A sum of squares for an Anderson impurity model on a bow tie

The operator cᵢσ removes an electron of spin σ, with nᵢσ = c†ᵢσcᵢσ and nᵢ = nᵢ↑ + nᵢ↓. Summing over both spins, over all sites and over the bonds 1–2, 1–3, 2–3, 3–4, 3–5, 4–5, H = −Σ t(c†ᵢσcⱼσ + h.c.) + Σ U nᵢ↑nᵢ↓ + Σ ε nᵢ. There are N particles. Enclose the lowest eigenvalue E₀ for
  t = −2 on 1–2, 2–3, 2 on 1–3, 4–5 and 1 elsewhere; U = 4 on site 3 and 0 elsewhere; ε = −3 on site 3 and 0 elsewhere; N = 6

Bounds are rounded outwards (lower ones down, upper ones up). Unless stated otherwise, percentages come from the rounded numbers as printed.

The aim is to write the energy as a constant plus squares A†A, whose means cannot be negative. H is unchanged by complex conjugation, ↑ ↔ ↓ and the site permutation (4 5). Average the ground state over the group that these generate, and write ≃ between operators that then have equal means. Then H ≃ −6n₃↑ + 8c†₁↑c₂↑ − 8c†₁↑c₃↑ + 8c†₂↑c₃↑ − 8c†₃↑c₄↑ − 8c†₄↑c₅↑ + 4n₃↑n₃↓. Take
  A₁ = 10c†₁↑ − 10c†₂↑ + 16c†₃↑ − 7n₃↓c†₃↑
    A₁†A₁ = 456 − 100n₁↑ − 100n₂↑ − 256n₃↑ − 175n₃↓ + 175n₃↑n₃↓ + (100c†₁↑c₂↑ − 160c†₁↑c₃↑ + 160c†₂↑c₃↑ + 70n₃↓c†₁↑c₃↑ − 70n₃↓c†₂↑c₃↑ + h.c.) ≃ 456 − 100n₁↑ − 100n₂↑ − 431n₃↑ + 200c†₁↑c₂↑ − 320c†₁↑c₃↑ + 320c†₂↑c₃↑ + 175n₃↑n₃↓ + 140n₃↑c†₁↓c₃↓ − 140n₃↑c†₂↓c₃↓
  A₂ = c†₃↑ + 2c†₄↑ + 2c†₅↑
    A₂†A₂ = 9 − n₃↑ − 4n₄↑ − 4n₅↑ − (2c†₃↑c₄↑ + 2c†₃↑c₅↑ + 4c†₄↑c₅↑ + h.c.) ≃ 9 − n₃↑ − 8n₄↑ − 8c†₃↑c₄↑ − 8c†₄↑c₅↑
  A₃ = c†₃↑c₁↑ − c†₃↑c₂↑ − 4n₃↑n₃↓
    A₃†A₃ = n₁↑ + n₂↑ − n₁↑n₃↑ − n₂↑n₃↑ + 16n₃↑n₃↓ − (c†₁↑c₂↑ − n₃↑c†₁↑c₂↑ + 4n₃↓c†₁↑c₃↑ − 4n₃↓c†₂↑c₃↑ + h.c.) ≃ n₁↑ + n₂↑ − 2c†₁↑c₂↑ − n₁↑n₃↑ − n₂↑n₃↑ + 16n₃↑n₃↓ + 2n₃↑c†₁↑c₂↑ − 8n₃↑c†₁↓c₃↓ + 8n₃↑c†₂↓c₃↓
  A₄ = c†₁↑c†₃↓ − c†₂↑c†₃↓ (a Q condition, as squares of pairs c†c† are called)
    A₄†A₄ = 2 − n₁↑ − n₂↑ − 2n₃↓ + n₁↑n₃↓ + n₂↑n₃↓ + (c†₁↑c₂↑ − n₃↓c†₁↑c₂↑ + h.c.) ≃ 2 − n₁↑ − n₂↑ − 2n₃↑ + 2c†₁↑c₂↑ + n₁↑n₃↓ + n₂↑n₃↓ − 2n₃↑c†₁↓c₂↓
  A₅ = c†₁↑c₃↓ − c†₂↑c₃↓ + c†₃↑c₃↓ (a G condition, as squares of one-body operators are called)
    A₅†A₅ = 3n₃↓ − n₁↑n₃↓ − n₂↑n₃↓ − n₃↑n₃↓ + (n₃↓c†₁↑c₂↑ − n₃↓c†₁↑c₃↑ + n₃↓c†₂↑c₃↑ + h.c.) ≃ 3n₃↑ − n₁↑n₃↓ − n₂↑n₃↓ − n₃↑n₃↓ + 2n₃↑c†₁↓c₂↓ − 2n₃↑c†₁↓c₃↓ + 2n₃↑c†₂↓c₃↓
  (Σn − 6) ≃ −6 + 2n₁↑ + 2n₂↑ + 2n₃↑ + 4n₄↑, whose mean is 0
Let W = A₁†A₁ + 40A₂†A₂ + 2A₃†A₃ + 62A₄†A₄ + 62A₅†A₅ + 80(Σn − 6), and compare it with the energy term by term:
operator | coefficient in W | in 40H
c†₁↑c₂↑ | 200 + 2·(−2) + 62·2 = 320 | 320
c†₁↑c₃↑ | −320 | −320
c†₂↑c₃↑ | 320 | 320
c†₃↑c₄↑ | 40·(−8) = −320 | −320
c†₄↑c₅↑ | 40·(−8) = −320 | −320
n₃↑n₃↓ | 175 + 2·16 + 62·(−1) = 145 | 160
n₃↑ | −431 + 40·(−1) + 62·(−2) + 62·3 + 80·2 = −249 | −240
n₁↑ | −100 + 2 + 62·(−1) + 80·2 = 0 | 0
n₃↑c†₁↓c₃↓ | 140 + 2·(−8) + 62·(−2) = 0 | 0
n₂↑ | −100 + 2 + 62·(−1) + 80·2 = 0 | 0
n₃↑c†₂↓c₃↓ | −140 + 2·8 + 62·2 = 0 | 0
n₄↑ | 40·(−8) + 80·4 = 0 | 0
n₁↑n₃↑ | 2·(−1) = −2 | 0
n₃↑c†₁↑c₂↑ | 2·2 = 4 | 0
n₂↑n₃↑ | 2·(−1) = −2 | 0
n₁↑n₃↓ | 62 + 62·(−1) = 0 | 0
n₃↑c†₁↓c₂↓ | 62·(−2) + 62·2 = 0 | 0
n₂↑n₃↓ | 62 + 62·(−1) = 0 | 0
1 | 456 + 40·9 + 62·2 + 80·(−6) = 460 | 0
So 40H ≃ W − 460 + 9n₃↑ + 2n₁↑n₃↑ + 2n₂↑n₃↑ + 15n₃↑n₃↓ − 4n₃↑c†₁↑c₂↑. As ⟨W⟩ ≥ 0 and products of n's have means in [0, 1] and the other terms in [−½, ½], E₀ ≥ (−460 − 2)/40 = −11.55.

For an upper bound, take the product (unnormalized; a ket lists its sites' occupations 0, ↑, ↓ or 2, and its own creation operators stand in the order of those sites, ↑ before ↓):
  6|20↑⟩ − 6|↑↓↑⟩ − 5|↑02⟩ + 6|↓↑↑⟩ + 6|02↑⟩ + 5|0↑2⟩ on sites 1, 2 and 3, with ⟨c†₁↑c₂↑⟩ = −1/2, ⟨c†₁↓c₂↓⟩ = −36/97, ⟨c†₁↑c₃↑⟩ = ⟨c†₂↑c₃↑⟩ = 0, ⟨c†₁↓c₃↓⟩ = 30/97, ⟨c†₂↓c₃↓⟩ = −30/97, ⟨n₃↑n₃↓⟩ = ⟨n₃↓⟩ = 25/97, ⟨n₃↑⟩ = 1
  |2↑⟩ − |↑2⟩ on sites 4 and 5, with ⟨c†₄↑c₅↑⟩ = 0, ⟨c†₄↓c₅↓⟩ = 1/2
The blocks are created one after another. Between two of them, hopping has mean 0, and densities are independent. This gives 4·(−1/2) + 4·(−36/97) − 4·(30/97) + 4·(−30/97) − 4·(1/2) = −772/97 from the hopping, 4·(25/97) = 100/97 from the interaction and −3 − 3·(25/97) = −366/97 from the site terms. So ⟨H⟩ = −1038/97 ≤ −10.7010.

Hence −11.55 ≤ E₀ ≤ −10.7010, a gap of 11% of the energy that the trial state gains by hopping (7.959). Numerically (uncertified) E₀ ≈ −11.0000, so the lower bound has 65% of the slack. Of the unrounded lower bound's slack in the ground state, in shares rounded to add up, the squares in turn hold 2%, 3%, 27%, 0%, 4%, and the leftover terms 64%.